The spinless Salpeter equation for two massless quarks in a Coulomb-plus-logarithmic potential

In the continuum in three dimensions (ħ = c = 1, r in GeV⁻¹), H = 2|p| + V(r), with V = −0.3/r + 0.6 ln r. Bound the lowest level E for ℓ = 0, 1 and 2. Gaps are relative to the kinetic energy.

Bounds are rounded outwards (lower ones down, upper ones up). Gaps and other percentages come from the printed numbers.

Two local substitutes for the root give lower bounds. One is Herbst's inequality, which in the sector ℓ is |p| ≥ C/r with C = 2Γ(ℓ/2 + 1)²/Γ(ℓ/2 + ½)². The other uses that the square root is operator monotone: for any φ(r), p² ≥ M = φ′ + (2ℓ + 2)φ/r − φ², so H ≥ V + 2√M if M ≥ 0. From above, the root lies below each tangent (p² + μ²)/(2μ), which gives a Schrödinger operator, and Ritz's method can take it exactly in momentum space. All bounds are proved in interval arithmetic. Brackets show the gap to the best bound on the other side.

For ℓ = 0, where the kinetic energy is about 0.735 (uncertified):
- With C = 2/π, V + 2C/r ≥ 0.8902, with its minimum at r ≈ 1.6, so E ≥ 0.890 (48%).
- φ = 0.5/r gives M = 0.25/r² and E ≥ 0.692 (75%), tightest at r ≈ 1.2.
- φ = 0.18/r + 0.817r/(4 + r²) gives M = 0.1476/r² + 2.15688/(4 + r²) − 2.301489r²/(4 + r²)² and E ≥ 1.046 (27%), tightest at r ≈ 0.54 and 2.9.
- The best φ solves a Klein–Gordon problem: a validated node count shows p² ≥ max(1.107 − V, 0)²/4, so E ≥ 1.107 (18%).
- The tangent μ = 0.36 adds 0.36 to the level of p²/0.36 + V, at most 0.9859, so E ≤ 1.346 (33%).
- The radial function e^(−0.43r) has ⟨V⟩ ≈ 0.5152 and ⟨p²⟩ = 0.1849, so Jensen's inequality would put its kinetic term below 0.8600. Its momentum density, ∝ p²/(p² + 0.1849)⁴, gives about 0.7300, so E ≤ 1.246 (19%).
- Polynomials of 4, 6 and 8 terms times e^(−0.6r) give E ≤ 1.24207, 1.24103 and 1.24084 (0.9 s).
So 1.107 ≤ E ≤ 1.24084, a gap of 18%. The last Ritz step gained 0.14% of that.

For ℓ = 1, where the kinetic energy is about 0.655 (uncertified):
- With C = π/2, V + 2C/r ≥ 1.5331, with its minimum at r ≈ 4.7, so E ≥ 1.533 (25%).
- φ = 1.5/r gives M = 2.25/r² and E ≥ 1.502 (30%), tightest at r ≈ 4.5.
- φ = 0.2/r + 2.5r/(25 + r²) gives M = 0.56/r² + 11.5/(25 + r²) − 11.25r²/(25 + r²)² and E ≥ 1.638 (9.1%), tightest at r ≈ 1.4 and 6.9.
- φ = 0.6/r + 2.39r/(25 + r²) − 0.15r e^(−0.5r) gives M = 1.44/r² − 0.57e^(−0.5r) + 0.075r e^(−0.5r) + 9.082/(25 + r²) − 0.0225r²e^(−r) + 0.717r²e^(−0.5r)/(25 + r²) − 10.4921r²/(25 + r²)² and E ≥ 1.652 (7.0%), tightest at r ≈ 2.6 and 7.6.
- The best φ gives E ≥ 1.673 (3.8%).
- The tangent μ = 0.33 adds 0.33 to the level of p²/0.33 + V, at most 1.4231, so E ≤ 1.754 (12%).
- The radial function r e^(−0.36r) has ⟨V⟩ ≈ 1.0468 and ⟨p²⟩ = 0.1296, so Jensen's inequality would put its kinetic term below 0.7200. Its momentum density, ∝ p⁴/(p² + 0.1296)⁶, gives about 0.6519, so E ≤ 1.699 (4.0%).
- Polynomials of 4, 6 and 8 terms times r e^(−0.4r) give E ≤ 1.69785, 1.69780 and 1.69779 (1.4 s).
So 1.673 ≤ E ≤ 1.69779, a gap of 3.8%. The last Ritz step gained under 0.1% of that.

For ℓ = 2, where the kinetic energy is about 0.634 (uncertified):
- With C = 8/π, V + 2C/r ≥ 1.8467, with its minimum at r ≈ 8.0, so E ≥ 1.846 (17%).
- φ = 2.5/r gives M = 6.25/r² and E ≥ 1.835 (19%), tightest at r ≈ 7.8.
- φ = 3.4/r − 0.85r e^(−0.5r) gives M = 5.44/r² − 0.17e^(−0.5r) + 0.425r e^(−0.5r) − 0.7225r²e^(−r) and E ≥ 1.908 (7.2%), tightest at r ≈ 4.3 and 11.
- φ = 1.7/r − 0.46r e^(−0.5r) + 0.175e^(−0.02r) gives M = 5.61/r² + 0.455e^(−0.02r)/r − 0.0035e^(−0.02r) − 0.030625e^(−0.04r) − 1.656e^(−0.5r) + 0.23r e^(−0.5r) + 0.161r e^(−0.52r) − 0.2116r²e^(−r) and E ≥ 1.924 (4.7%), tightest at r ≈ 4.6 and 10.
- The best φ gives E ≥ 1.9441 (1.6%).
- The tangent μ = 0.32 adds 0.32 to the level of p²/0.32 + V, at most 1.67197, so E ≤ 1.9920 (7.6%).
- The radial function r² e^(−0.34r) has ⟨V⟩ ≈ 1.32107 and ⟨p²⟩ = 0.1156, so Jensen's inequality would put its kinetic term below 0.68000. Its momentum density, ∝ p⁶/(p² + 0.1156)⁸, gives about 0.63327, so E ≤ 1.9544 (1.6%).
- Polynomials of 4, 6 and 8 terms times r² e^(−0.3r) give E ≤ 1.953959, 1.953950 and 1.953948 (1.1 s).
So 1.9441 ≤ E ≤ 1.953948, a gap of 1.6%. The last Ritz step gained under 0.1% of that.

The step from ℓ = 0 to ℓ = 1 is therefore between 0.43 and 0.60 GeV.